Barta's bound for the XY model on a 15-site fragment of the kagome lattice

For 15 spins 1/2, H = Σ (−SᵢˣSⱼˣ − SᵢʸSⱼʸ) over 18 bonds: the path 5–6–…–11, 1–2, 1–3, 2–3, 2–4, 4–8, 4–9, 7–12, 8–12, 12–14, 13–14, 13–15, 14–15. Bound the lowest energy E with total Sᶻ = 1/2, and the step from E to the lowest energy with Sᶻ = 3/2.

Bounds are rounded outwards (lower ones down, upper ones up) unless marked “about”, and the stars' minima are rounded down. Errors and the step's range come from the printed bounds.

Every exchange element is −1/2, though the graph has odd loops, so E ≥ min Hψ/ψ for any ψ > 0 on the 6435 configurations with 7 spins down. If a counts antiparallel bonds, ψ = 1 has Hψ/ψ = −0.5a. As a is at most 14 and averages 18×2×7×8/(15×14) = 48/5, −7 ≤ E ≤ −4.800.

Take ψ = tᵃ with t = 1.14. Exchanging an antiparallel bond's spins adds −½t^(the change in a) to the diagonal energy. The worst configuration at each a:
a | configurations | down spins of the worst | Hψ/ψ
14 | 61 | {1,2,6,8,10,12,13} | −½(4 + 7t⁻¹ + t⁻² + 2t⁻³) ≥ −6.130
13 | 338 | {2,4,5,7,10,12,13} | −½(2t + 3 + 8t⁻¹) ≥ −6.149
12 | 774 | {1,2,6,9,10,12,14} | −½(5t + 4 + 3t⁻¹) ≥ −6.166
11 | 1102 | {1,3,6,9,10,12,14} | −½(t² + 7t + 1 + 2t⁻¹) ≥ −6.017
10 | 1222 | {1,3,5,9,10,12,14} | −½(2t² + 8t) ≥ −5.860
9 | 1108 | {1,3,7,8,11,12,13} | −½(3t³ + t² + 3t + 1 + t⁻¹) ≥ −5.521
8 | 837 | {1,3,7,8,11,12,14} | −½(3t³ + 5t) ≥ −5.073
7 | 520 | {1,3,7,8,9,10,12} | −½(t⁴ + 2t³ + t² + 3t) ≥ −4.686
6 | 295 | {1,2,3,7,8,11,12} | −½(t⁴ + 2t³ + t² + 2t) ≥ −4.116
5 | 122 | {1,2,3,6,7,10,11} | −½(t⁴ + 2t³ + t² + t) ≥ −3.546
4 | 44 | {1,2,3,4,7,8,12} | −½(t⁴ + 2t³ + t²) ≥ −2.976
3 | 10 | {4…9,12} | −½(2t⁴ + t³) ≥ −2.430
2 | 2 | {1,2,3,4,9,10,11} | −½(2t³) ≥ −1.482
So E ≥ −6.166. Raising t worsens the row a = 12, and lowering it a = 13. Numerically, those values of a hold 31% and 24% of the true state's weight.

For comparison, a star of d bonds with Sᶻ = m has its lowest level at −Δ/4 − ½√((d+1)²/4 + (Δ² − 1)m²) if |m| ≤ (d − 1)/2, where Δ = 0 is the zz coupling. Its polarized states, at Δd/4, lie higher. H is half the sum of the stars of 1, 2, 3 and 4 bonds around every site, with the minima −2/4, −½√(1.5² − 1×0.5²), −4/4 and −½√(2.5² − 1×0.5²), so E ≥ ½(−2×0.5 − 6×0.708 − 6×1 − 1.225) = −6.2365.

The eigenvector certifies −5.56699 ≤ E ≤ −5.56698. Barta's and Rayleigh's bounds, each optimized, with parameters counted after symmetry and errors relative to that upper end:
  tᵃ (1 parameter): −6.160 (11%) and −5.344 (4.0%)
  a factor per bond and site (14 parameters): −5.973 (7.3%) and −5.502 (1.2%)
  + pairs at distance 2 (23 parameters, 0.3 s): −5.707 (2.5%) and −5.5570 (0.18%)
  + all pairs (42 parameters, 0.6 s): −5.611 (0.79%) and −5.5659 (0.019%)
Rayleigh's best t is about 1.328, and at its unrounded value Barta's bound is about −7.3.

With 6 spins down, such functions give [−5.471, −5.3924]. So by them alone the step lies between −5.471 + 5.5659 = 0.0949 and −5.3924 + 5.611 = 0.2186. That sector's eigenvector certifies [−5.39421, −5.39420], and the two eigenvectors narrow the difference to [0.17277, 0.17279].